Raising a lower bound with T1 and T2 operators, a few at a time: 5 electrons in 5 orbitals of the radical BC(=[CH])F with its F–C2–C3–H7 dihedral at 85°

The radical C₂H₃BF (SMILES BC(=[CH])F, with its heavy atoms numbered from the left), turned about its C2–C3 bond so that the dihedral F–C2–C3–H7 is 85° (from 0°). Bond lengths in Å: C2–C3 1.30. We keep 5 electrons in 5 localized ROHF/6-31G orbitals of the doublet, and freeze the other 24. Filled in the mean field: 1 = p(F), 2 = π(C2–C3). Half filled: 3 = p(C3). Empty: 4 = p(B), 5 = π*(C2–C3).

Let a_p and b_p remove an up and a down electron from orbital p, and E_pq = a_p†a_q + b_p†b_q. Then H = Σ h_pq E_pq + ½ Σ (pq|rs) (E_pq E_rs − δ_qr E_ps) is defined by these rounded integrals, with h_pq = h_qp and (pq|rs) = (qp|rs) = (rs|pq). Any others are set to zero. That can drop small repulsion integrals, apart from their mean field, which we add to h. With that and the rounding, this H is only a model of the active space. Energies are in millihartree.
h11 = −2295, h22 = −1812, h33 = −1684, h44 = −988, h55 = −1558, h12 = −53, h13 = −8, h14 = −11, h15 = 32, h23 = −2, h24 = 134, h25 = −45, h34 = 4, h35 = −4, h45 = −66
(11|11) = 889, (11|22) = 268, (11|33) = 245, (11|44) = 205, (11|55) = 298, (22|22) = 445, (22|33) = 404, (22|44) = 264, (22|55) = 465, (33|33) = 539, (33|44) = 218, (33|55) = 431, (44|44) = 470, (44|55) = 258, (55|55) = 510
(12|12) = 2, (13|13) = 3, (15|15) = 11, (23|23) = 17, (24|24) = 27, (25|25) = 139, (34|34) = 2, (35|35) = 17, (45|45) = 11
(11|12) = 5, (11|13) = 16, (11|14) = 9, (11|15) = −70, (11|23) = 4, (11|24) = −19, (11|25) = 59, (11|35) = 3, (11|45) = −17, (22|13) = −2, (22|15) = 18, (22|24) = −50, (22|25) = 9, (22|34) = −2, (22|45) = −4, (33|12) = −9, (33|13) = −4, (33|14) = 2, (33|15) = 17, (33|23) = −5, (33|24) = −49, (33|25) = −88, (33|34) = −3, (33|35) = −4, (33|45) = 21, (44|12) = 3, (44|14) = −4, (44|15) = 5, (44|24) = 48, (44|25) = 45, (44|34) = 2, (44|45) = −13, (55|13) = −2, (55|15) = 18, (55|24) = −58, (55|25) = 7, (55|34) = −3, (55|45) = −5
(12|25) = 13, (12|45) = −3, (13|15) = −2, (13|25) = 2, (14|25) = −3, (15|24) = −3, (15|25) = −5, (23|25) = 4, (23|34) = −3, (23|35) = −13, (24|25) = 8, (25|35) = 3, (25|45) = −36, (34|35) = 4

E₀ is the lowest energy of this finite-basis H for 5 electrons with total spin 1/2. ⟨H⟩ is linear in the moments γ_pq = ⟨E_pq⟩ and Γ(pq|rs) = ⟨E_pq E_rs⟩ − δ_qr γ_ps, the spin-free one- and two-electron reduced density matrices (RDMs). As H is real, we can take the state to be real, with γ_pq = γ_qp and Γ(pq|rs) = Γ(rs|pq) = Γ(qp|sr). Minimizing ⟨H⟩ over all values of the moments that meet a chosen set of necessary conditions is a semidefinite program, and gives a lower bound (the variational 2-RDM method, or bootstrap).

Our operators are the excitations E_pq, the triplet excitations M_pq = √6 b_p†a_q, the singlet pairs S_pq = b_q a_p + b_p a_q, the triplet pairs T_pq = √6 a_q a_p, the hole pairs S† and T†, and c_p = √2 a_p and c†. The square roots only clear fractions. Averaging a state over all directions of its spin leaves γ and Γ unchanged, so we always do so, for trial states too. Then γ and Γ determine the averages of our operators' products, through ⟨a_p†a_q⟩ = γ_pq/2, ⟨a_p†b_r†b_s a_q⟩ = [2Γ(pq|rs) + Γ(ps|rq)]/6 and ⟨a_p†a_r†a_s a_q⟩ = [Γ(pq|rs) − Γ(ps|rq)]/6, and the same with a and b exchanged.

The N-representability conditions that we impose are:
- Sum rules, two for the number of electrons and one for the total spin: Σ γ_pp = 5, Σ_r Γ(pq|rr) = 4γ_pq and Σ Γ(pq|qp) = −4.
- The square O†O has ⟨O†O⟩ ≥ 0 for every real combination O of the operators in a chosen basis, so that their moment matrix ⟨A†B⟩ is positive semidefinite. It has a block for each type of operator, and the constant 1 counts as type E. Complete blocks give the P (S, T), Q (S†, T†) and G (E, M) conditions.

For a cubic operator O, the three-body terms cancel in the anticommutator {O†, O} = O†O + OO†, which we take as its square. So ⟨{O†, O}⟩ ≥ 0 is one more condition on the same moments (Erdahl). Cubic operators in the basis get blocks of their own, with entries ⟨{A†, B}⟩. The blocks Ec and Ma hold the products E_pq c_r (spin 1/2) and M_pq a_r (spin 3/2), and if complete they give the T2 condition. Sc and Ta hold S_pq c_r (spin 1/2) and T_pq a_r (spin 3/2), and give T1. Not all are independent, as S_pq c_r + S_qr c_p + S_rp c_q = 0. As in the T2′ condition, block Ec can also take linear operators L′ and L″, through ⟨(O + L′)†(O + L′) + (O + L″)(O + L″)†⟩ ≥ 0. We still write this as ⟨{O†, O}⟩, counting L′ and L″ among O's terms and marking them, as in c1′ and c1″.

This H is small enough to diagonalize, so we do that first. To make a trial state, we take the main kets of the exact lowest state, and optimize and round their amplitudes. This trial state, which we don't normalize, gives an upper bound. In its kets, pq creates the singlet pair a_p†b_q† + a_q†b_p†, pp creates a_p†b_p†, and a lone p creates a_p†.
ψ = 1000|11 22 3⟩ − 196|11 55 3⟩ + 67|11 23 5⟩ − 41|11 45 3⟩ − 29|11 44 3⟩ + 28|11 25 3⟩ + 27|11 23 4⟩ − 17|12 55 3⟩ + 10|11 24 3⟩ − 8|12 45 3⟩ + 7|11 33 5⟩ + 7|22 35 1⟩ + 6|11 55 2⟩ − 6|22 55 3⟩ − 5|11 22 5⟩ − 3|11 22 4⟩ − 2|12 44 3⟩ − 2|13 22 4⟩ + 2|22 34 1⟩ − |14 25 3⟩ − |22 33 5⟩ + |25 33 1⟩
Its energy is U ≈ −6248.577, and its correlation energy, counted from its first ket, is 31. The orbitals hold 2.00, 1.91, 1.00, 0.01 and 0.08 electrons. By the gap we mean U minus the lower bound, and by a gain or loss a rise or fall of the lower bound. We also use E₀ to judge our progress and decide when to stop.

We start with every linear and quadratic operator in the basis. The bound is then −6249.417.

At each step we look for single operators or small groups that would rule out the current minimizer, and shortlist them, mainly by cheap estimates that use ψ. We try each candidate by solving again, and keep the one that raises the bound most per operator. Those that we show or work through are picked afterwards: the winner, and a sample that favours large gains and violations. Choices are made before rounding, and ties or very near ties are broken arbitrarily. Gains, losses and computed bounds follow from the rounded gaps, so a very small gain or loss shows as zero. Moments, matrix entries, weights and other diagnostics are each rounded from unrounded values, so they can disagree in the last digits, or show as zero when small. Numbers are computed in floating point unless they are called proved. Proved bounds are rounded outwards, and the windows between them come from the printed numbers, as do percentages. By the minimizer we mean the optimal moments, taken near their analytic centre if they aren't unique.

The dual solution is a certificate: it writes ⟨H⟩ as the bound plus nonnegative terms, such as weighted squares. A term's slack is its value in ψ, so the slacks add up to the gap and show where the bound, or ψ, falls short. In a tight certificate, an operator's square can therefore have a large weight only if the operator nearly annihilates ψ. A certificate's split into squares isn't unique, so squares that we quote in different places can come from different splits. If a square averages to −v at the minimizer, forcing it up to zero should raise the bound by about kv²/2, where k is its stiffness. A new operator often gains more than that, since it allows other squares too. One extra solve gives the stiffness of every square: 1/k = gᵀ(∇²Φ)⁻¹g, where g is the gradient of that average with respect to the independent moments, and Φ = −μ Σ log det is the interior-point solver's barrier, summed over the blocks and scalar inequalities, at the central path's point with μ = gap/200.

Step 1. The gap is 0.840. We try 22 candidates, and show 10.
Terms with most slack, taking at most one from each block: the square of M25 + 0.23 M24 − 0.2 M52 + 0.13 M11 + … with weight 86 has 0.50.
add | lowest eigenvector of the enlarged matrix | eigenvalue −v | eigenvector's square in ψ | k | kv²/2 | gain
E32c2, E32c5, E34c5, E35c2, E35c5 | 0.7 E32c5 − 0.6 E35c2 − 0.1 E35c5 + 0.1 E32c2 + … | −0.063 | 0.012 | 190 | 0.38 | 0.365
E32c2, E32c5, E35c2, E35c5 | 0.7 E32c5 − 0.7 E35c2 + 0.2 E32c2 − 0.2 E35c5 | −0.053 | 0.015 | 220 | 0.31 | 0.262
M22a5, M32a3 | M22a5 + 0.1 M32a3 | −0.017 | 0.015 | 430 | 0.062 | 0.054
M33a5, M42a5, M52a4, M52a5 | 0.9 M52a5 + 0.4 M42a5 + 0.2 M52a4 + 0.1 M33a5 | −0.029 | 0.013 | 620 | 0.26 | 0.118
S22c3, S23c4, S23c5, S35c2, S55c3 | 0.7 S23c5 − 0.7 S35c2 + 0.2 S23c4 − 0.09 S22c3 + … | −0.066 | 0.011 | 210 | 0.46 | 0.432
S22c3, S23c5, S35c2, S55c3 | 0.7 S23c5 − 0.7 S35c2 + 0.08 S55c3 − 0.08 S22c3 | −0.059 | 0.016 | 200 | 0.35 | 0.315
S22c3, S35c2 | S35c2 + 0.07 S22c3 | −0.018 | 0.014 | 130 | 0.021 | 0.020
S22c4, S22c5, S33c4, S33c5 | 0.7 S33c5 + 0.6 S22c5 + 0.3 S33c4 + 0.2 S22c4 | −0.013 | 0.0016 | 570 | 0.048 | 0.030
S22c4, S22c5, S33c4, S33c5, S55c4 | 0.6 S33c5 + 0.6 S22c5 + 0.4 S33c4 + 0.4 S22c4 + … | −0.015 | 0.0005 | 550 | 0.062 | 0.035
T12a4, T12a5, T14a5 | 0.7 T12a4 − 0.6 T14a5 − 0.4 T12a5 | −0.0015 | 0.00024 | 42000 | 0.047 | 0.077
We keep S22c3, S23c4, S23c5, S35c2 and S55c3. To see why S35c2 and S22c3 go together, note that S35c2|11 23 5⟩ = −0.5 S22c3|11 22 3⟩ and S35c2|11 25 3⟩ = −0.5 S22c3|11 22 3⟩. In ψ, |11 23 5⟩, |11 25 3⟩ and |11 22 3⟩ have amplitudes 67, 28 and 1000, so they cancel in S35c2 + 0.048 S22c3. Its square averages to 0.012 in ψ, against 0.024 for S35c2 alone. The new certificate has S22c3 in the square of S35c2 − 0.89 S23c5 − 0.33 S23c4 + 0.1 S22c3 + …, with weight 10, and its cross terms with S22c3 supply −7.9 of the coefficient −26 of Γ(23|35) in ⟨H⟩.

Step 2. The gap is 0.408. We try 45 candidates.
Slack in each block or other part of the certificate, leaving out any that rounds to zero: E 0.032, M 0.179, S 0.035, S† 0.014, T 0.001, Sc 0.147.
Terms with most slack: the square of S35c2 − 0.89 S23c5 − 0.33 S23c4 + 0.1 S22c3 + … with weight 10 has 0.15; the square of M25 − 0.45 M54 + 0.24 M55 + 0.22 M24 + … with weight 48 has 0.15.
As a check, we then solve for each operator not yet in block Sc, with these gains: S11c2 → 0.000; S11c3 → 0.000; S11c4 → 0.000; S11c5 → 0.000; S12c3 → 0.001; S12c4 → 0.000; S12c5 → 0.000; S13c2 → 0.008; S13c4 → 0.017; S13c5 → 0.017; S14c2 → 0.001; S14c3 → 0.002; S14c5 → 0.001; S15c2 → 0.000; S15c3 → 0.000; S15c4 → 0.000; S22c1 → 0.000; S22c4 → 0.000; S22c5 → 0.006; S23c1 → 0.004; S24c1 → 0.000; S24c3 → 0.025; S24c5 → 0.002; S25c1 → 0.000; S25c3 → 0.000; S25c4 → 0.000; S33c1 → 0.001; S33c2 → 0.003; S33c4 → 0.000; S33c5 → 0.011; S34c1 → 0.034; S34c2 → 0.025; S34c5 → 0.057; S35c1 → 0.019; S35c4 → 0.001; S44c1 → 0.000; S44c2 → 0.000; S44c3 → 0.000; S44c5 → 0.000; S45c1 → 0.001; S45c2 → 0.002; S45c3 → 0.081; S55c1 → 0.000; S55c2 → 0.004; S55c4 → 0.000.
The best of these is also the best of our candidates. We keep S45c3, which takes three electrons from p(C3), p(B) and π*(C2–C3). The new certificate has S45c3 in the square of S35c2 − 0.89 S23c5 − 0.38 S23c4 − 0.06 S45c3 + …, with weight 14, and its cross terms with S45c3 supply −2.9 of the coefficient −6 of Γ(23|34) in ⟨H⟩.

Step 3. The gap is 0.327. We try 44 candidates, and show 9.
The minimizer has Γ(23|52) = 0.0071 (0.0047 in ψ; coefficient 8 in ⟨H⟩, counting every term with this moment). For A = S33c2, B = S23c5, C = S23c4 and D = S55c3,
⟨{A†, A}⟩ = 8 − 4γ22 − 8γ33 + 4Γ(22|33) + 4Γ(33|33) = 0.00110
⟨{A†, B}⟩ = 2γ35 + 2Γ(23|52) − 2Γ(33|35) = 0.00202, ⟨{B†, B}⟩ = 4 − 2γ22 − 2γ33 − 2γ55 + 2Γ(22|33) + Γ(22|55) + 2Γ(23|32) + Γ(33|55) = 0.0331
⟨{A†, C}⟩ = 2γ34 + 2Γ(23|42) − 2Γ(33|34) = 0.0045, ⟨{B†, C}⟩ = −2γ45 + Γ(22|45) + Γ(33|45) = −0.0182, ⟨{C†, C}⟩ = 4 − 2γ22 − 2γ33 − 2γ44 + 2Γ(22|33) + Γ(22|44) + 2Γ(23|32) + Γ(33|44) = 0.106
⟨{A†, D}⟩ = −4Γ(25|35) = 0.0198, ⟨{B†, D}⟩ = 2γ25 − 2Γ(23|35) − 2Γ(25|33) − 2Γ(25|55) = −0.257, ⟨{C†, D}⟩ = −2Γ(25|45) = −0.003, ⟨{D†, D}⟩ = 8 − 4γ33 − 8γ55 + 4Γ(33|55) + 4Γ(55|55) = 3.96
So O = A − 0.3B − 0.1C − 0.02D has ⟨{O†, O}⟩ = −0.00037, against 0.0013 in ψ.
Adding S33c2 would give the enlarged matrix the lowest eigenvalue −0.0038, whose eigenvector's square has stiffness 370, which suggests a gain of 0.003. It gains 0.003.
Other candidates:
add | eigenvector | −v | in ψ | k | kv²/2 | gain
S13c5 | 0.7 S23c5 − 0.6 S35c2 + 0.3 S23c4 − 0.1 S13c5 + … | −0.0017 | 0.0035 | 9900 | 0.014 | 0.028
S24c3 | 0.9 S35c2 − 0.3 S23c4 − 0.3 S23c5 − 0.2 S24c3 + … | −0.0037 | 0.0027 | 4500 | 0.031 | 0.053
S33c1 | 0.6 S33c1 + 0.5 S23c5 − 0.5 S35c2 + 0.2 S23c4 + … | −0.0010 | 0.0023 | 620 | <0.001 | 0.000
S33c5 | 0.8 S33c5 − 0.6 S23c5 + 0.3 S35c2 − 0.2 S23c4 + … | −0.0047 | 0.0014 | 310 | 0.003 | 0.009
S34c1 | 0.7 S35c2 − 0.5 S34c1 − 0.5 S23c5 − 0.2 S23c4 + … | −0.0024 | 0.0026 | 33000 | 0.10 | 0.071
S34c2 | 0.9 S35c2 − 0.3 S23c5 + 0.3 S34c2 − 0.09 S23c4 + … | −0.0041 | 0.0031 | 3300 | 0.028 | 0.053
S34c5 | 0.7 S23c5 − 0.7 S35c2 + 0.2 S23c4 − 0.017 S34c5 + … | −0.00027 | 0.0040 | 86000 | 0.003 | 0.005
S35c4 | 0.7 S23c5 − 0.7 S35c2 + 0.2 S23c4 + 0.017 S35c4 + … | −0.00027 | 0.0040 | 86000 | 0.003 | 0.005
We keep S34c1, which takes three electrons from p(F), p(C3) and p(B). Since S34c1 takes an electron from the nearly empty p(B), and its adjoint puts an electron into the nearly full p(F), both nearly annihilate ψ, and its square averages to only 0.0084 there. The new certificate has S34c1 in the square of S35c2 − 0.9 S23c5 − 0.72 S34c1 − 0.35 S23c4 + …, with weight 16, and its cross terms with S34c1 supply −8.1 of the coefficient −18 of Γ(12|33) in ⟨H⟩.

Step 4. The gap is 0.256. We try 40 candidates, and show 6.
Slack by part: E 0.029, M 0.075, S 0.030, S† 0.021, T 0.003, Sc 0.098.
The minimizer has γ44 = 0.0072 (0.0061 in ψ) and γ25 = −0.0072 (−0.0082 in ψ; coefficient −90 in ⟨H⟩). For A = T12a4, B = T12a5 and C = T14a5,
⟨{A†, A}⟩ = 6 − 3γ11 − 3γ22 − 3γ44 + Γ(11|22) + Γ(11|44) − Γ(12|21) − Γ(14|41) + Γ(22|44) − Γ(24|42) = 0.00302
⟨{A†, B}⟩ = −3γ45 + Γ(11|45) − Γ(14|51) + Γ(22|45) − Γ(24|52) = 0.00618, ⟨{B†, B}⟩ = 6 − 3γ11 − 3γ22 − 3γ55 + Γ(11|22) + Γ(11|55) − Γ(12|21) − Γ(15|51) + Γ(22|55) − Γ(25|52) = 0.0121
⟨{A†, C}⟩ = 3γ25 − Γ(11|25) + Γ(12|51) + Γ(24|45) − Γ(25|44) = 0.00014, ⟨{B†, C}⟩ = −3γ24 + Γ(11|24) − Γ(12|41) + Γ(24|55) − Γ(25|54) = −0.0006, ⟨{C†, C}⟩ = 6 − 3γ11 − 3γ44 − 3γ55 + Γ(11|44) + Γ(11|55) − Γ(14|41) − Γ(15|51) + Γ(44|55) − Γ(45|54) = 0.0008
So O = A − 0.5B − 0.4C has ⟨{O†, O}⟩ = −0.00036, against 0.00018 in ψ.
Adding T12a4, T12a5 and T14a5 would give eigenvalue −0.00026 and stiffness 110000, so we expect 0.004. They gain 0.005, though none of them helps alone.
Other candidates:
add | eigenvector | −v | in ψ | k | kv²/2 | gain
E22c3, E23c2, E23c3 | E23c3 − 0.1 E23c2 − 0.07 E22c3 | −0.00063 | 0.00023 | 11000 | 0.002 | 0.006
S24c3 | 0.8 S35c2 − 0.3 S34c1 − 0.3 S23c4 − 0.2 S24c3 + … | −0.0020 | 0.0015 | 8100 | 0.016 | 0.030
S24c5 | 0.6 S23c5 − 0.6 S35c2 + 0.4 S34c1 − 0.2 S24c5 + … | −0.00039 | 0.0026 | 4700 | <0.001 | 0.001
S33c2, S34c2 | 0.7 S35c2 + 0.6 S33c2 − 0.3 S23c5 + 0.2 S34c2 + … | −0.0053 | 0.0016 | 420 | 0.006 | 0.033
S34c2 | 0.9 S35c2 − 0.3 S34c1 − 0.3 S23c5 + 0.2 S34c2 + … | −0.0021 | 0.0017 | 6400 | 0.014 | 0.030
We keep S24c3, which takes three electrons from π(C2–C3), p(C3) and p(B). Since S24c3 takes an electron from the nearly empty p(B), and its adjoint puts an electron into the nearly full π(C2–C3), both nearly annihilate ψ, and its square averages to only 0.084 there. The new certificate has S24c3 in the square of S35c2 − 0.95 S23c5 − 0.57 S34c1 − 0.42 S23c4 − 0.14 S24c3 + …, with weight 16, and its cross terms with S24c3 supply 1.8 of the coefficient 2 of Γ(34|43) in ⟨H⟩.

Step 5. The gap is 0.226. We try 36 candidates, and show 8.
Terms with most slack: the square of S35c2 − 0.95 S23c5 − 0.57 S34c1 − 0.42 S23c4 + … with weight 16 has 0.07; the square of M25 − 0.66 M54 − 0.48 M24 + 0.45 M12 + … with weight 22 has 0.042.
The minimizer has γ23 = −0.005 (−0.001 in ψ; coefficient −4 in ⟨H⟩). For A = S33c5 and B = S23c5,
⟨{A†, A}⟩ = 8 − 8γ33 − 4γ55 + 4Γ(33|33) + 4Γ(33|55) = −0.0003
⟨{A†, B}⟩ = −4γ23 + 4Γ(23|33) + 2Γ(23|55) = 0.0056, ⟨{B†, B}⟩ = 4 − 2γ22 − 2γ33 − 2γ55 + 2Γ(22|33) + Γ(22|55) + 2Γ(23|32) + Γ(33|55) = 0.032
So O = A − 0.2B has ⟨{O†, O}⟩ = −0.0013, against 0.00043 in ψ.
Adding S33c5 would give eigenvalue −0.0021 and stiffness 500, so we expect 0.001. It gains 0.009.
Other candidates:
add | eigenvector | −v | in ψ | k | kv²/2 | gain
E22c3, E23c2, E23c3 | E23c3 − 0.1 E23c2 − 0.06 E22c3 | −0.00055 | 0.00019 | 15000 | 0.002 | 0.006
S13c4 | 0.8 S23c5 − 0.4 S35c2 − 0.3 S13c4 + 0.3 S23c4 + … | −0.00030 | 0.0018 | 56000 | 0.003 | 0.005
S25c4 | 0.6 S23c5 − 0.6 S35c2 + 0.3 S34c1 + 0.2 S25c4 + … | −0.00033 | 0.0020 | 5300 | <0.001 | 0.001
S33c2 | 0.7 S33c2 + 0.5 S35c2 − 0.4 S23c5 − 0.2 S23c4 + … | −0.0031 | 0.0010 | 460 | 0.002 | 0.003
S34c5 | 0.8 S23c5 − 0.5 S35c2 + 0.3 S34c1 − 0.03 S34c5 + … | −0.00077 | 0.0016 | 52000 | 0.015 | 0.020
S35c4 | 0.8 S23c5 − 0.5 S35c2 + 0.3 S34c1 + 0.03 S35c4 + … | −0.00077 | 0.0016 | 52000 | 0.015 | 0.020
T12a4, T12a5, T14a5 | 0.8 T12a4 − 0.4 T12a5 − 0.3 T14a5 | −0.00032 | 0.00022 | 150000 | 0.008 | 0.008
We keep S34c5, which takes three electrons from p(C3), p(B) and π*(C2–C3). The new certificate has S34c5 in the square of S35c2 − 0.97 S23c5 − 0.62 S34c1 + 0.03 S34c5 + …, with weight 16, and its cross terms with S34c5 supply −2.8 of the coefficient −6 of Γ(23|34) in ⟨H⟩.

Step 6. The gap is 0.206. We try 34 candidates, and show 8.
The minimizer has γ44 = 0.0070 (0.0061 in ψ) and γ23 = −0.005 (−0.001 in ψ; coefficient −4 in ⟨H⟩). For A = S33c4, B = S23c4 and C = S23c5,
⟨{A†, A}⟩ = 8 − 8γ33 − 4γ44 + 4Γ(33|33) + 4Γ(33|44) = 0.00044
⟨{A†, B}⟩ = −4γ23 + 4Γ(23|33) + 2Γ(23|44) = 0.00739, ⟨{B†, B}⟩ = 4 − 2γ22 − 2γ33 − 2γ44 + 2Γ(22|33) + Γ(22|44) + 2Γ(23|32) + Γ(33|44) = 0.103
⟨{A†, C}⟩ = 2Γ(23|54) = −0.0003, ⟨{B†, C}⟩ = −2γ45 + Γ(22|45) + Γ(33|45) = −0.018, ⟨{C†, C}⟩ = 4 − 2γ22 − 2γ33 − 2γ55 + 2Γ(22|33) + Γ(22|55) + 2Γ(23|32) + Γ(33|55) = 0.03
So O = A − 0.08B − 0.03C has ⟨{O†, O}⟩ = −0.00012, against 0.00010 in ψ.
Adding S33c4 would give eigenvalue −0.0010 and stiffness 690, so we expect less than 0.001. It gains 0.001.
Other candidates:
add | eigenvector | −v | in ψ | k | kv²/2 | gain
S15c3 | 0.8 S23c5 + 0.5 S34c1 − 0.4 S35c2 + 0.09 S15c3 + … | −0.00051 | 0.0012 | 45000 | 0.006 | 0.010
S12c3 | 0.7 S35c2 − 0.5 S23c5 − 0.4 S34c1 − 0.013 S12c3 + … | −0.00030 | 0.0010 | 220000 | 0.010 | 0.010
S22c5 | 0.6 S23c5 − 0.6 S35c2 + 0.4 S34c1 + 0.06 S22c5 + … | −0.000065 | 0.0015 | 35000 | <0.001 | 0.000
S25c1 | 0.6 S23c5 − 0.5 S35c2 + 0.4 S25c1 + 0.4 S34c1 + … | −0.00030 | 0.0013 | 3000 | <0.001 | 0.000
S33c2 | 0.7 S33c2 + 0.6 S35c2 − 0.4 S23c5 − 0.2 S34c1 + … | −0.0033 | 0.00072 | 440 | 0.002 | 0.003
S33c5 | 0.9 S33c5 − 0.4 S23c5 − 0.1 S34c1 − 0.1 S23c4 + … | −0.0016 | 0.00040 | 670 | 0.001 | 0.008
T12a4, T12a5, T14a5 | 0.8 T12a4 − 0.4 T12a5 − 0.4 T14a5 | −0.00030 | 0.00016 | 160000 | 0.007 | 0.008
We keep S15c3, which takes three electrons from p(F), p(C3) and π*(C2–C3).

Step 7. The gap is 0.196. We try 33 candidates, and show 7.
The minimizer has γ44 = 0.0070 (0.0061 in ψ) and γ23 = −0.005 (−0.001 in ψ; coefficient −4 in ⟨H⟩). For A = S33c4 and B = S23c4,
⟨{A†, A}⟩ = 8 − 8γ33 − 4γ44 + 4Γ(33|33) + 4Γ(33|44) = 0.00039
⟨{A†, B}⟩ = −4γ23 + 4Γ(23|33) + 2Γ(23|44) = 0.00688, ⟨{B†, B}⟩ = 4 − 2γ22 − 2γ33 − 2γ44 + 2Γ(22|33) + Γ(22|44) + 2Γ(23|32) + Γ(33|44) = 0.104
So O = A − 0.07B has ⟨{O†, O}⟩ = −0.000064, against 0.000055 in ψ.
Adding S33c4 would give eigenvalue −0.00053 and stiffness 750, so we expect less than 0.001. It gains 0.001.
Other candidates:
add | eigenvector | −v | in ψ | k | kv²/2 | gain
S12c3 | 0.6 S35c2 − 0.5 S23c5 − 0.5 S34c1 − 0.016 S12c3 + … | −0.00042 | 0.00083 | 200000 | 0.018 | 0.016
S13c2 | 0.7 S35c2 − 0.6 S23c5 − 0.4 S34c1 + 0.009 S13c2 + … | −0.00011 | 0.0011 | 230000 | 0.001 | 0.003
S33c2 | 0.7 S33c2 + 0.6 S35c2 − 0.3 S23c5 − 0.2 S23c4 + … | −0.0034 | 0.00073 | 440 | 0.003 | 0.003
S33c5 | 0.9 S33c5 − 0.3 S23c5 − 0.1 S34c1 − 0.05 S23c4 + … | −0.0014 | 0.00018 | 1500 | 0.001 | 0.009
T12a4, T12a5, T14a5 | 0.8 T12a4 − 0.4 T12a5 − 0.3 T14a5 | −0.00027 | 0.00016 | 150000 | 0.005 | 0.006
T12a4, T12a5, T34a5 | 0.9 T12a4 − 0.4 T12a5 − 0.003 T34a5 | −0.00014 | 0.00011 | 120000 | 0.001 | 0.002
We keep S12c3, which takes three electrons from p(F), π(C2–C3) and p(C3).

Step 8. The gap is 0.180. We try 35 candidates, and show 11.
Slack by part: E 0.035, M 0.056, S 0.027, S† 0.021, T 0.004, Sc 0.037.
(a) The minimizer has γ23 = −0.005 (−0.001 in ψ; coefficient −4 in ⟨H⟩). For A = S33c5 and B = S23c5,
⟨{A†, A}⟩ = 8 − 8γ33 − 4γ55 + 4Γ(33|33) + 4Γ(33|55) = −0.0004
⟨{A†, B}⟩ = −4γ23 + 4Γ(23|33) + 2Γ(23|55) = 0.0046, ⟨{B†, B}⟩ = 4 − 2γ22 − 2γ33 − 2γ55 + 2Γ(22|33) + Γ(22|55) + 2Γ(23|32) + Γ(33|55) = 0.03
So O = A − 0.1B has ⟨{O†, O}⟩ = −0.0010, against 0.00009 in ψ.
Adding S33c5 would give eigenvalue −0.0014 and stiffness 1800, so we expect 0.002. It gains 0.009.
(b) The minimizer has γ44 = 0.0070 (0.0061 in ψ) and γ23 = −0.005 (−0.001 in ψ; coefficient −4 in ⟨H⟩). For A = S33c4 and B = S23c4,
⟨{A†, A}⟩ = 8 − 8γ33 − 4γ44 + 4Γ(33|33) + 4Γ(33|44) = 0.00036
⟨{A†, B}⟩ = −4γ23 + 4Γ(23|33) + 2Γ(23|44) = 0.00669, ⟨{B†, B}⟩ = 4 − 2γ22 − 2γ33 − 2γ44 + 2Γ(22|33) + Γ(22|44) + 2Γ(23|32) + Γ(33|44) = 0.103
So O = A − 0.06B has ⟨{O†, O}⟩ = −0.000072, against 0.000057 in ψ.
Adding S33c4 would give eigenvalue −0.00053 and stiffness 770, so we expect less than 0.001. It gains 0.000.
(c) The minimizer has γ44 = 0.0070 (0.0061 in ψ) and γ25 = −0.0072 (−0.0082 in ψ; coefficient −90 in ⟨H⟩). For A = T12a4, B = T12a5 and C = T14a5,
⟨{A†, A}⟩ = 6 − 3γ11 − 3γ22 − 3γ44 + Γ(11|22) + Γ(11|44) − Γ(12|21) − Γ(14|41) + Γ(22|44) − Γ(24|42) = 0.00298
⟨{A†, B}⟩ = −3γ45 + Γ(11|45) − Γ(14|51) + Γ(22|45) − Γ(24|52) = 0.00616, ⟨{B†, B}⟩ = 6 − 3γ11 − 3γ22 − 3γ55 + Γ(11|22) + Γ(11|55) − Γ(12|21) − Γ(15|51) + Γ(22|55) − Γ(25|52) = 0.0122
⟨{A†, C}⟩ = 3γ25 − Γ(11|25) + Γ(12|51) + Γ(24|45) − Γ(25|44) = 0, ⟨{B†, C}⟩ = −3γ24 + Γ(11|24) − Γ(12|41) + Γ(24|55) − Γ(25|54) = −0.0009, ⟨{C†, C}⟩ = 6 − 3γ11 − 3γ44 − 3γ55 + Γ(11|44) + Γ(11|55) − Γ(14|41) − Γ(15|51) + Γ(44|55) − Γ(45|54) = 0.0009
So O = A − 0.5B − 0.4C has ⟨{O†, O}⟩ = −0.00035, against 0.00018 in ψ.
Adding T12a4, T12a5 and T14a5 would give eigenvalue −0.00024 and stiffness 150000, so we expect 0.004. They gain 0.005, though none of them helps alone.
Gains from other candidates: S13c5 → 0.005; S24c5, S33c2 and S55c2 → 0.005; S25c1 → 0.000; S25c4 → 0.001; S33c2 → 0.003; S35c1 → 0.005; T12a4 and T12a5 → 0.000; T12a4, T12a5 and T23a5 → 0.001.
We keep S33c5, which takes three electrons from p(C3) and π*(C2–C3). Note that S33c5|11 33 5⟩ = S22c3|11 22 3⟩. These kets have amplitudes 7 and 1000 in ψ, so they cancel in S33c5 − 0.007 S22c3. Its square averages to 0.00012 in ψ, against 0.00036 for S33c5 alone. The new certificate has S33c5 in the square of S33c5 − 0.06 S23c5 − 0.03 S35c2 − 0.008 S22c3 + …, with weight 13, and its cross terms with S33c5 supply −4.5 of the coefficient −10 of Γ(23|33) in ⟨H⟩.

Step 9. The gap is 0.171. We try 31 candidates, and show 10.
(a) The minimizer has γ45 = 0.0212 (0.0208 in ψ; coefficient −132 in ⟨H⟩) and γ44 = 0.0070 (0.0061 in ψ). For A = S33c5, B = S33c4 and C = S22c3,
⟨{A†, A}⟩ = 8 − 8γ33 − 4γ55 + 4Γ(33|33) + 4Γ(33|55) = 0.00064
⟨{A†, B}⟩ = −4γ45 + 4Γ(33|45) = −0.00055, ⟨{B†, B}⟩ = 8 − 8γ33 − 4γ44 + 4Γ(33|33) + 4Γ(33|44) = 0.0005
⟨{A†, C}⟩ = −4Γ(23|25) = 0.045, ⟨{B†, C}⟩ = −4Γ(23|24) = 0.007, ⟨{C†, C}⟩ = 8 − 8γ22 − 4γ33 + 4Γ(22|22) + 4Γ(22|33) = 3.97
So O = A + 0.8B − 0.01C has ⟨{O†, O}⟩ = −0.00054, against 0.00035 in ψ.
Adding S33c4 would give eigenvalue −0.00059 and stiffness 3200, so we expect 0.001. It gains 0.007.
(b) The minimizer has γ15 = −0.0057 (−0.0069 in ψ; coefficient 64 in ⟨H⟩). For A = S33c1, B = S33c5 and C = S22c3,
⟨{A†, A}⟩ = 8 − 4γ11 − 8γ33 + 4Γ(11|33) + 4Γ(33|33) = 0.00016
⟨{A†, B}⟩ = −4γ15 + 4Γ(15|33) = −0.00033, ⟨{B†, B}⟩ = 8 − 8γ33 − 4γ55 + 4Γ(33|33) + 4Γ(33|55) = 0.00064
⟨{A†, C}⟩ = −4Γ(12|32) = 0.000, ⟨{B†, C}⟩ = −4Γ(23|25) = 0.045, ⟨{C†, C}⟩ = 8 − 8γ22 − 4γ33 + 4Γ(22|22) + 4Γ(22|33) = 3.97
So O = A + B − 0.01C has ⟨{O†, O}⟩ = −0.00036, against 0.00053 in ψ.
Adding S33c1 would give eigenvalue −0.0011 and stiffness 780, so we expect less than 0.001. It gains 0.002.
Gains from other candidates: S13c2 → 0.003; S13c5 → 0.005; S23c1 → 0.003; S24c5 → 0.000; S25c1 → 0.000; S33c2 → 0.002; S35c1 → 0.005; S55c2 → 0.003.
We keep S33c4, which takes three electrons from p(C3) and p(B).

Step 10. The gap is 0.164. We try 35 candidates, and show 7.
Terms with most slack: the square of S35c2 − 0.96 S23c5 − 0.85 S34c1 − 0.34 S23c4 + … with weight 17 has 0.038; the square of M25 − 0.96 M24 + 0.59 M15 − 0.18 M54 + … with weight 28 has 0.036; the square of E25 + 0.51 E44 + 0.48 E11 − 1.72 + … with weight 120 has 0.013.
add | eigenvector | −v | in ψ | k | kv²/2 | gain
S11c3 | 0.7 S33c5 + 0.6 S33c4 − 0.2 S23c5 + 0.002 S11c3 + … | −0.000022 | 0.00012 | 280000 | <0.001 | 0.001
S13c2 | 0.5 S35c2 − 0.5 S34c1 − 0.4 S33c5 − 0.012 S13c2 + … | −0.00012 | 0.00070 | 210000 | 0.002 | 0.003
S13c5 | 0.8 S34c1 − 0.4 S35c2 + 0.3 S23c5 + 0.1 S13c5 + … | −0.00020 | 0.00068 | 130000 | 0.003 | 0.005
S25c1 | 0.5 S23c5 − 0.5 S35c2 + 0.5 S34c1 + 0.5 S25c1 + … | −0.00036 | 0.00083 | 2500 | <0.001 | 0.001
S33c1 | 0.7 S33c1 − 0.5 S35c2 + 0.4 S23c5 + 0.3 S34c1 + … | −0.0015 | 0.00053 | 700 | 0.001 | 0.001
S33c2 | 0.7 S33c2 + 0.6 S35c2 − 0.3 S23c5 − 0.2 S34c1 + … | −0.0026 | 0.00055 | 560 | 0.002 | 0.003
S35c1 | 0.8 S34c1 − 0.4 S35c2 + 0.4 S23c5 − 0.1 S35c1 + … | −0.00020 | 0.00070 | 120000 | 0.002 | 0.005
We keep S13c5, which takes three electrons from p(F), p(C3) and π*(C2–C3).

Step 11. The gap is 0.159. We try 37 candidates, and show 8.
add | eigenvector | −v | in ψ | k | kv²/2 | gain
S13c2 | 0.7 S34c1 − 0.4 S35c2 + 0.3 S33c5 + 0.016 S13c2 + … | −0.00021 | 0.00062 | 100000 | 0.002 | 0.005
S13c4 | 0.6 S23c5 + 0.4 S34c1 − 0.4 S35c2 − 0.3 S13c4 + … | −0.000074 | 0.00054 | 200000 | 0.001 | 0.003
S23c1 | 0.7 S34c1 − 0.4 S35c2 + 0.3 S33c5 − 0.016 S23c1 + … | −0.00021 | 0.00062 | 100000 | 0.002 | 0.005
S24c5, S55c2 | 0.5 S35c2 − 0.5 S23c5 + 0.5 S24c5 − 0.4 S55c2 + … | −0.0026 | 0.0016 | 680 | 0.002 | 0.005
S25c1 | 0.6 S23c5 + 0.5 S34c1 − 0.5 S35c2 + 0.4 S25c1 + … | −0.00025 | 0.00080 | 3200 | <0.001 | 0.001
S33c2 | 0.7 S33c2 + 0.6 S35c2 − 0.4 S23c5 − 0.2 S23c4 + … | −0.0025 | 0.00056 | 530 | 0.002 | 0.003
S45c1, S45c2, S55c2 | 0.6 S55c2 − 0.5 S35c2 + 0.4 S23c5 + 0.4 S45c2 + … | −0.0029 | 0.00084 | 690 | 0.003 | 0.005
T12a4, T12a5, T14a5 | 0.8 T12a4 − 0.4 T12a5 − 0.4 T14a5 | −0.000043 | 0.00021 | 110000 | <0.001 | 0.001
We keep S13c2, which takes three electrons from p(F), π(C2–C3) and p(C3).

Step 12. The gap is 0.154. We try 34 candidates, and show 5.
Gains from some candidates: S24c5, S33c2 and S55c2 → 0.004; S33c1 → 0.002; S33c2 → 0.003; S45c2, S55c1 and S55c2 → 0.004; S55c2 → 0.003.
A larger group can help where its members can't. So when progress is slow, we may also add many of a block's operators at once, and repeatedly drop those that the certificate needs least. Of the groups along the way that are small enough for one step (never over 14) and keep over 15% of the gain that the pruning starts with, we take the one that gains most per operator. Blocks that are hardly violated or lack fewer than four operators are left out. A dash means that the operators added gain too little to be worth pruning, or that pruning left no such group. In block Ec the pruning starts from only 64 of the missing operators.
block | lowest eigenvalue if complete | missing operators | gain from all | group left by pruning | its gain | per operator
Ec | −0.0043 | 135 | 0.137 | E11c5, E22c4, E22c5, E24c2, E25c2, E32c2, E32c3, E45c5, E52c1, E52c2, E55c4, c2′, c4″, c5″ | 0.021 | 0.0015
Ma | −0.0024 | 50 | 0.062 | M11a3, M22a3, M23a4, M23a5, M42a3, M43a5, M52a3, M52a5, M53a4, M53a5 | 0.035 | 0.0035
Sc | −0.0059 | 35 | 0.060 | S11c2, S11c5, S22c1, S22c4, S22c5, S25c1, S33c2, S44c5, S45c1, S45c2, S55c1, S55c2, S55c4 | 0.040 | 0.0031
Ta | −0.000072 | 10 | 0.001 | – | – | –
We keep M11a3, M22a3, M23a4, M23a5, M42a3, M43a5, M52a3, M52a5, M53a4 and M53a5.

Step 13. The gap is 0.119. We try 63 candidates, and show 9.
Terms with most slack: the square of S35c2 − 0.72 S23c5 − 0.41 S34c1 − 0.34 S23c4 + … with weight 16 has 0.029; the square of M24 − 0.88 M15 − 0.65 M25 + 0.16 M14 + … with weight 42 has 0.020; the square of M53a5 − 0.82 M22a3 − 0.76 M11a3 + 0.24 M53a4 + … with weight 17 has 0.010.
add | eigenvector | −v | in ψ | k | kv²/2 | gain
M22a4, M22a5, M43a4 | 0.5 M43a4 + 0.5 M22a3 − 0.5 M53a5 + 0.4 M11a3 + … | −0.00016 | 0.00042 | 24000 | <0.001 | 0.001
M22a4, M42a4 | 0.7 M53a5 − 0.5 M22a3 − 0.5 M11a3 + 0.2 M53a4 + … | −0.00013 | 0.00026 | 180000 | 0.002 | 0.003
M44a5, M54a5 | 0.7 M53a5 + 0.4 M44a5 − 0.3 M22a3 − 0.3 M11a3 + … | −0.00016 | 0.00033 | 17000 | <0.001 | 0.000
S13c4 | 0.6 S23c5 − 0.5 S35c2 − 0.4 S13c4 − 0.3 S33c5 + … | −0.00012 | 0.00058 | 110000 | 0.001 | 0.002
S14c3 | 0.5 S23c5 − 0.4 S35c2 + 0.4 S34c1 + 0.4 S14c3 + … | −0.00011 | 0.00047 | 130000 | 0.001 | 0.002
S25c4 | 0.6 S35c2 − 0.6 S23c5 − 0.3 S25c4 − 0.3 S23c4 + … | −0.00042 | 0.0013 | 3800 | <0.001 | 0.001
S33c2 | 0.7 S33c2 + 0.5 S35c2 − 0.5 S23c5 − 0.2 S23c4 + … | −0.0022 | 0.00061 | 480 | 0.001 | 0.001
S55c2 | 0.7 S35c2 − 0.5 S23c5 − 0.3 S23c4 − 0.2 S55c2 + … | −0.00088 | 0.0017 | 2400 | 0.001 | 0.003
T12a4, T12a5, T14a5 | 0.8 T12a4 − 0.4 T12a5 − 0.3 T14a5 | −0.00016 | 0.00010 | 150000 | 0.002 | 0.001
We keep S55c2, which takes three electrons from π(C2–C3) and π*(C2–C3).

Step 14. The gap is 0.116. We try 53 candidates, and show 7.
add | eigenvector | −v | in ψ | k | kv²/2 | gain
M22a4, M42a4, M43a4 | 0.6 M53a5 − 0.5 M22a3 − 0.4 M11a3 − 0.4 M43a4 + … | −0.00018 | 0.00040 | 34000 | 0.001 | 0.002
S13c4 | 0.6 S23c5 − 0.5 S35c2 − 0.4 S13c4 − 0.3 S33c5 + … | −0.00010 | 0.00065 | 150000 | 0.001 | 0.002
M52a4 | 0.7 M53a5 − 0.5 M22a3 − 0.4 M11a3 − 0.018 M52a4 + … | −0.000057 | 0.00019 | 950000 | 0.002 | 0.002
S14c3 | 0.5 S23c5 − 0.5 S35c2 + 0.4 S34c1 + 0.3 S14c3 + … | −0.000083 | 0.00053 | 190000 | 0.001 | 0.002
S24c5 | 0.6 S23c5 − 0.5 S35c2 − 0.4 S24c5 + 0.3 S55c2 + … | −0.00088 | 0.0014 | 1300 | 0.001 | 0.001
S33c1 | 0.7 S33c1 − 0.5 S35c2 + 0.4 S23c5 + 0.2 S23c4 + … | −0.0014 | 0.00058 | 860 | 0.001 | 0.001
T12a4, T12a5, T14a5 | 0.8 T12a4 − 0.4 T12a5 − 0.3 T14a5 | −0.00017 | 0.00011 | 150000 | 0.002 | 0.002
We keep S13c4, which takes three electrons from p(F), p(C3) and p(B). The new certificate has S13c4 in the square of S35c2 − 0.74 S23c5 + 0.41 S13c4 − 0.21 S34c1 + …, with weight 15, and its cross terms with S13c4 supply 2.6 of the coefficient 3 of Γ(13|31) in ⟨H⟩.

Step 15. The gap is 0.114. We try 49 candidates, and show 6.
Slack by part: E 0.019, M 0.035, S 0.011, S† 0.010, T 0.001, Ma 0.010, Sc 0.028.
Gains from some candidates: M24a5 → 0.001; M51a4 and M51a5 → 0.001; M52a4 → 0.001; S24c5 → 0.001; S44c3 → 0.001; T12a4, T12a5 and T14a5 → 0.002.
We again add many operators at once and prune them. In block Ec the pruning starts from only 64 of the missing operators.
block | lowest eigenvalue if complete | missing operators | gain from all | group left by pruning | its gain | per operator
Ec | −0.0026 | 135 | 0.097 | – | – | –
Ma | −0.00054 | 40 | 0.025 | M14a5, M22a5, M32a3, M41a5, M51a4, M51a5, M52a4 | 0.006 | 0.0009
Sc | −0.0025 | 33 | 0.040 | S22c4, S22c5, S44c5, S55c4 | 0.007 | 0.0018
Ta | −0.00023 | 10 | 0.004 | – | – | –
We keep S22c4, S22c5, S44c5 and S55c4.

At steps 10 and 13 we also tried adding many operators at once and pruning them, but got no better small group. With 31 operators added, the bound is −6248.684 and the gap is 0.107. We stop here to keep the program small.

To judge what completing one block would gain, we can add up kv²/2 over the negative eigenvectors that it would have at the last minimizer:
block | lowest eigenvalue | Σ kv²/2 | gain
Ec | −0.0021 | 0.059 | 0.090
Ma | −0.00047 | 0.011 | 0.029
Sc | −0.0021 | 0.015 | 0.033
Ta | −0.00022 | 0.005 | 0.005
Completing every cubic block would leave a gap of 0.017.

To see which of the first 14 choices still matter, we take each out of the final basis in turn:
operators | gain when added | loss if removed now
S22c3, S23c4, S23c5, S35c2, S55c3 | 0.432 | 0.409
S45c3 | 0.081 | 0.023
S34c1 | 0.071 | 0.000
S24c3 | 0.030 | 0.032
S34c5 | 0.020 | 0.014
S15c3 | 0.010 | 0.001
S12c3 | 0.016 | 0.005
S33c5 | 0.009 | 0.003
S33c4 | 0.007 | 0.002
S13c5 | 0.005 | 0.000
S13c2 | 0.005 | 0.000
M11a3, M22a3, M23a4, M23a5, M42a3, M43a5, M52a3, M52a5, M53a4, M53a5 | 0.035 | 0.034
S55c2 | 0.003 | 0.002
S13c4 | 0.002 | 0.002

Call an orbital full if it holds over 1.5 electrons in ψ, empty if under 0.5, and otherwise half-full. This is what the bound loses when a whole class of operators is taken out of the basis, leaving aside the constant and any linear operators:
block | takes electrons from | puts them into | operators | loss
Ma | full, half-full | full | 2 | 0.015
Ma | empty, half-full | full | 2 | 0.030
Ma | full, half-full | empty | 2 | 0.030
Ma | empty, half-full | empty | 3 | 0.024
Ma | empty, full | empty | 1 | 0.004
Sc | full, full, half-full | – | 3 | 0.292
Sc | empty, full, half-full | – | 8 | 0.410
Sc | empty, full, full | – | 2 | 0.007
Sc | empty, half-full, half-full | – | 2 | 0.005
Sc | empty, empty, half-full | – | 3 | 0.297
Sc | empty, empty, empty | – | 2 | 0.007
Sc | empty, empty, full | – | 1 | 0.002

The sum-of-squares certificate for the conditions that we chose, rounded to rational numbers and verified in exact arithmetic, proves E₀ ≥ −6248.684. These are some of its main squares:
weight | operator | slack
195 | E25 + 0.54 E11 + 0.45 E44 − 1.84 + … | 0.008
49 | S55 − 0.57 S24 + 0.19 S22 + 0.1 S33 + … | 0.002
15 | M53a5 − 0.98 M22a3 − 0.89 M11a3 + 0.24 M53a4 + … | 0.010
13 | S35c2 − 0.9 S23c5 + 0.5 S13c4 − 0.35 S23c4 + … | 0.027
7.2 | S33c5 + 0.77 S33c4 + 0.37 S22c5 − 0.3 S22c4 + … | 0.001
4.8 | S22c5 − 0.89 S22c4 − 0.22 S55c4 − 0.15 S33c4 + … | 0.003
Note that (S22c4)†|11 55 3⟩ = (S55c4)†|11 22 3⟩. These kets have amplitudes −196 and 1000 in ψ, so they cancel in the adjoint of S22c4 + 0.2 S55c4. Its square averages to 0.014 in ψ, against 0.31 for S22c4 alone.

With the trial state, we have proved −6248.684 ≤ E₀ ≤ −6248.576, a window of 0.108, or 0.35% of ψ's correlation energy. Our earlier diagonalization gave E₀ ≈ −6248.593, so the lower bound is off by 0.091 and the upper by 0.017.